Ground-state bootstrap of a soft mode with three components

On the whole of ℝ³, with ħ = 1, H = ½(p_x² + p_y² + p_z²) + V and
  V = −3(x² + y² + z²) + 0.5(x² + y² + z²)² + 0.5(x² + y² + z²)³ − 0.25(x + y + z).
Bound the ground energy E₀ on both sides.

Bounds, including derived ones, are rounded outwards (lower ones down, upper ones up). Widths and growth factors come from the printed numbers, and keep two significant digits.

Expanded, V = 0.5x⁶ + 1.5x⁴y² + 1.5x⁴z² + 1.5x²y⁴ + 3x²y²z² + 1.5x²z⁴ + 0.5y⁶ + 1.5y⁴z² + 1.5y²z⁴ + 0.5z⁶ + 0.5x⁴ + x²y² + x²z² + 0.5y⁴ + y²z² + 0.5z⁴ − 3x² − 3y² − 3z² − 0.25x − 0.25y − 0.25z. The ground state is invariant under (y, z) → (z, y) and (x, y) → (y, x). The partial derivatives of V are
  V_x = 3x⁵ + 6x³y² + 6x³z² + 3xy⁴ + 6xy²z² + 3xz⁴ + 2x³ + 2xy² + 2xz² − 6x − 0.25
  V_y = 3x⁴y + 6x²y³ + 6x²yz² + 3y⁵ + 6y³z² + 3yz⁴ + 2x²y + 2y³ + 2yz² − 6y − 0.25
  V_z = 3x⁴z + 6x²y²z + 6x²z³ + 3y⁴z + 6y²z³ + 3z⁵ + 2x²z + 2y²z + 2z³ − 6z − 0.25
Stationarity, ⟨[H, O]⟩ = 0, gives
  O = xp_x: ⟨p_x²⟩ = 3⟨x⁶⟩ + 6⟨x⁴y²⟩ + 6⟨x⁴z²⟩ + 3⟨x²y⁴⟩ + 6⟨x²y²z²⟩ + 3⟨x²z⁴⟩ + 2⟨x⁴⟩ + 2⟨x²y²⟩ + 2⟨x²z²⟩ − 6⟨x²⟩ − 0.25⟨x⟩
  O = p_x: 3⟨x⁵⟩ + 6⟨x³y²⟩ + 6⟨x³z²⟩ + 3⟨xy⁴⟩ + 6⟨xy²z²⟩ + 3⟨xz⁴⟩ + 2⟨x³⟩ + 2⟨xy²⟩ + 2⟨xz²⟩ − 6⟨x⟩ − 0.25 = 0
So E₀ = ⟨ε⟩, with ε = 2x⁶ + 6x⁴y² + 6x⁴z² + 6x²y⁴ + 12x²y²z² + 6x²z⁴ + 2y⁶ + 6y⁴z² + 6y²z⁴ + 2z⁶ + 1.5x⁴ + 3x²y² + 3x²z² + 1.5y⁴ + 3y²z² + 1.5z⁴ − 6x² − 6y² − 6z² − 0.375x − 0.375y − 0.375z.

Every state has ⟨O†O⟩ ≥ 0, and the ground state also has ⟨O†[H, O]⟩ ≥ 0, as O cannot lower its energy.

Give weight 1 to x, y and z and weight 3 to each momentum. Both conditions, for all O up to a total weight, and stationarity, for products of two such O, form a semidefinite program in the moments. Its least and greatest ⟨H⟩ bound E₀, and its duals are checked exactly. The width between the bounds is relative to the zero-point energy, E₀ − min V ≈ 2.64.

constraints | free moments | lower | upper | width | seconds
⟨V⟩ with position moments only | 22 | −2.4932 | none | — | 0.03
weight 3, without ⟨O†[H, O]⟩ ≥ 0 | 21 | 0.063 | none | — | 0.05
weight 3 (23 operators) | 28 | 0.063 | 1.13 | 0.40 | 0.09
weight 4 (47 operators) | 62 | 0.1420 | 0.1544 | 0.0047 | 0.7
weight 5 (86 operators) | 114 | 0.14569 | 0.14674 | 4.0×10⁻⁴ | 5
weight 6 (150 operators) | 183 | 0.1461872 | 0.146231 | 1.7×10⁻⁵ | 36

Trial states give E₀ ≤ 0.29 (Hartree product) and E₀ ≤ 0.1461883 (24 oscillator states a variable). The bootstrap's upper bound passes the first at weight 4.

With constraints left out at weight 4, each bound's distance from the opposite end of the best interval, [0.1461872, 0.1461883], grows by the factor in brackets:

restriction | lower | upper
momenta appear in no product | 0.1373 (×2.1) | 1.12 (×120)
no O above weight 3 mixes variables | 0.130 (×3.9) | 1.12 (×120)
no O above weight 3 mixes three variables | 0.1415 (×1.1) | 0.1560 (×1.2)
⟨O†O⟩ only without momenta | −2.49 (×630) | 0.93 (×95)
⟨O†[H, O]⟩ ≥ 0 only to weight 3, stationarity kept | 0.1380 (×2.0) | 0.197 (×6.2)

The same constraints bound other means. The further columns are uncertified.

mean of | certified at weight 4 | a loose optimum at weight 3, without ⟨O†[H, O]⟩ ≥ 0 | Hartree product state
x | [0.0972, 0.1037] | 0.079 | 0.086
x² | [0.3144, 0.3222] | 0.36 | 0.30
xy | [0.0052, 0.0083] | 0.0048 | 0.0074
x⁴ | [0.2508, 0.2562] | 0.24 | 0.21
p_x² | [0.945, 0.965] | 1.05 | 0.96

The covariance of x and y is in [−0.0056, −0.0011], so they are anticorrelated. O = y − z − 0.03xy + 0.03xz − 0.06y² + 0.06z² − 0.14x²y + 0.14x²z + 0.01xy² − 0.01xz² has zero mean, ⟨O[H, O]⟩ ≤ 0.9014 and ⟨O²⟩ ≥ 0.5578, so E₁ − E₀ ≤ 1.616 (diagonalization gives 1.536). The harmonic approximation min V + ½Σω, with min V ≈ −2.493 and ω ≈ 0.63, 0.63, 4.62, gives 0.447, which is provably too high.